Lowest level of a quantum-well structure with 100 meV barriers

In this cross-section the outer rectangles reach to infinity. The inner columns are 6, 6 and 5 nm wide, and the inner rows, from the top, 4 and 8 nm high.

  1    2   [3]   4    5
  6   [7]  [8]  [9]  10
[11] [12] [13] [14] [15]
 16  [17] [18]  19   20

Brackets mark the well material, with V = 0 and effective mass m = 0.35. Elsewhere V = 100 meV and m = 0.4. Bound the lowest level E of −∇·c∇ + V in the plane, where c = (38.1/m) meV·nm², and its binding energy below the continuum of the quantum wells. Then bound the probabilities of some well-occupied rectangles.

Bounds, including those on the binding energy and probabilities, are rounded outwards (lower ones down, upper ones up). Gaps, binding energies and the probabilities' ranges come from the printed bounds.

In meV and nm, c = 108.9 in the well and 95.25 outside. Motion along any one column or row costs at least that line's one-dimensional lowest level ε.

line | well widths | ε ≥
column 1, 6, 11, 16 | 8 nm | 10.2
column 2, 7, 12, 17 | unbounded | 0
column 3, 8, 13, 18 | unbounded | 0
column 4, 9, 14, 19 | 12 nm | 5.2
column 5, 10, 15, 20 | 8 nm | 10.2
row 1, 2, 3, 4, 5 | 6 nm | 15.6
row 6, 7, 8, 9, 10 | 17 nm | 2.9
row 11, 12, 13, 14, 15 | unbounded | 0
row 16, 17, 18, 19, 20 | 12 nm | 5.2

The outermost lines put the continuum's edge between 5.2943 and 5.2944. With ε as the potential along the other axis, and the smaller c throughout, the adiabatic bound is E ≥ 2.4 by columns and 2.9 by rows. Hard walls around a 12 nm strip give E ≤ 108.9×π²/144 ≤ 7.5, too high to show binding.

Hersch's method gives each shared border its own number p, and adds p∫ψ² over that border to the energy on one side and −p∫ψ² on the other, which changes nothing in total. Each rectangle then separates into intervals with these Robin coefficients at their ends (c∂ψ/∂n + pψ = 0), and E is at least the lowest rectangle's level. The table gives each interval's two coefficients and its ground state, with rounded constants and coordinates measured within the rectangle, and adds up the exact levels, each rounded down.

rectangle | x ends: ground state | y ends: ground state | level ≥
1 | (open, −48): exp(0.504x) | (−82, open): exp(−0.861y) | 100 − 24.2 − 70.6 = 5.2
2 | (48, −55): cosh(0.578x + 1.3) | (−78, open): exp(−0.819y) | 100 − 31.8 − 63.9 = 4.3
3 | (55, 62): sin(0.337(6−x) + 0.53) | (−29, open): exp(−0.266y) | 12.3 − 7.8 = 4.5
4 | (−62, 54): cosh(0.651(5−x) + 1.3) | (−72, open): exp(−0.756y) | 100 − 40.4 − 54.5 = 5.1
5 | (−54, open): exp(−0.567x) | (−78, open): exp(−0.819y) | 100 − 30.7 − 63.9 = 5.4
6 | (open, −57): exp(0.598x) | (−76, 82): sinh(0.798(4−y) + 1.6) | 100 − 34.2 − 60.7 = 5.1
7 | (57, −7): sin(0.148x + 0.27) | (−16, 78): sin(0.144(4−y) + 0.20) | 2.3 + 2.2 = 4.5
8 | (7, 12): cos(0.162x − 0.38) | (−10, 29): sin(0.124(4−y) + 0.44) | 2.8 + 1.6 = 4.4
9 | (−12, 69): sin(0.135(5−x) + 0.21) | (−15, 72): sin(0.152(4−y) + 0.23) | 1.9 + 2.5 = 4.4
10 | (−69, open): exp(−0.724x) | (−66, 78): sinh(0.692(4−y) + 1.2) | 100 − 50.0 − 45.7 = 4.3
11 | (open, −21): exp(0.193x) | (50, 76): sin(0.277(8−y) + 0.38) | −4.1 + 8.3 = 4.2
12 | (21, −3): cos(0.129x − 0.98) | (8, 16): cos(0.152y − 0.45) | 1.8 + 2.5 = 4.3
13 | (3, 13): cos(0.146x − 0.19) | (8, 10): cos(0.136y − 0.50) | 2.3 + 2.0 = 4.3
14 | (−13, 23): sinh(0.0772(5−x) + 0.38) | (51, 15): sin(0.214y + 0.43) | −0.7 + 4.9 = 4.2
15 | (−23, open): exp(−0.211x) | (95, 66): sin(0.295y + 0.33) | −4.9 + 9.4 = 4.5
16 | (open, −81): exp(0.850x) | (open, −50): exp(0.525y) | 100 − 68.9 − 26.3 = 4.8
17 | (81, 0): cos(0.215(6−x)) | (open, −8): exp(0.0735y) | 5.0 − 0.6 = 4.4
18 | (0, 80): cos(0.214x) | (open, −8): exp(0.0735y) | 5.0 − 0.6 = 4.4
19 | (−80, 1): cosh(0.840(5−x) + 0.012) | (open, −51): exp(0.535y) | 100 − 67.3 − 27.4 = 5.3
20 | (−1, open): exp(−0.0105x) | (open, −95): exp(0.997y) | 100 − 0.1 − 94.8 = 5.1

Hence E ≥ 4.2, set by rectangles 11 and 14. Subdividing tightens this. Each row below uses the optimal p on its grid for the lower bound, and Rayleigh–Ritz with piecewise biquadratic functions for the upper one. Those end in exponential tails.

parts per inner side | per open side | numbers p | lower | upper | gap/binding | time
1 | 1 | 31 | 4.398 | 5.156 | 119% | 10 ms
2 | 2 | 142 | 4.573 | 4.684 | 17% | 30 ms
4 | 4 | 604 | 4.629 | 4.658 | 4.5% | 90 ms
8 | 8 | 2488 | 4.6486 | 4.6561 | 1.2% | 0.8 s
16 | 17 | 10676 | 4.6540 | 4.6560 | 0.31% | 7.4 s

It binds by 0.6383 to 0.6404 meV (the table divides by the first), where the adiabatic bound allows 2.4 and the certificate 1.1.

Add a potential ±v where the ground state has probability P. As a trial state it gives E(±v) ≤ E ± vP, so with E ≤ 4.6560, Hersch's lower bounds on E(+v) and E(−v) confine P.

place | v | E(+v) ≥ | E(−v) ≥ | proved range of P | best trial state
13 | 0.5 | 4.7721 | 4.5165 | 23.2% to 27.9% | 25.6%
12 | 0.5 | 4.7456 | 4.5446 | 17.9% to 22.3% | 20.1%
18 | 0.5 | 4.7247 | 4.5608 | 13.7% to 19.1% | 16.4%
17 | 0.5 | 4.7220 | 4.5633 | 13.2% to 18.6% | 15.8%
the barrier | 5 | 4.6829 | 4.6120 | 0.5% to 0.9% | 0.7%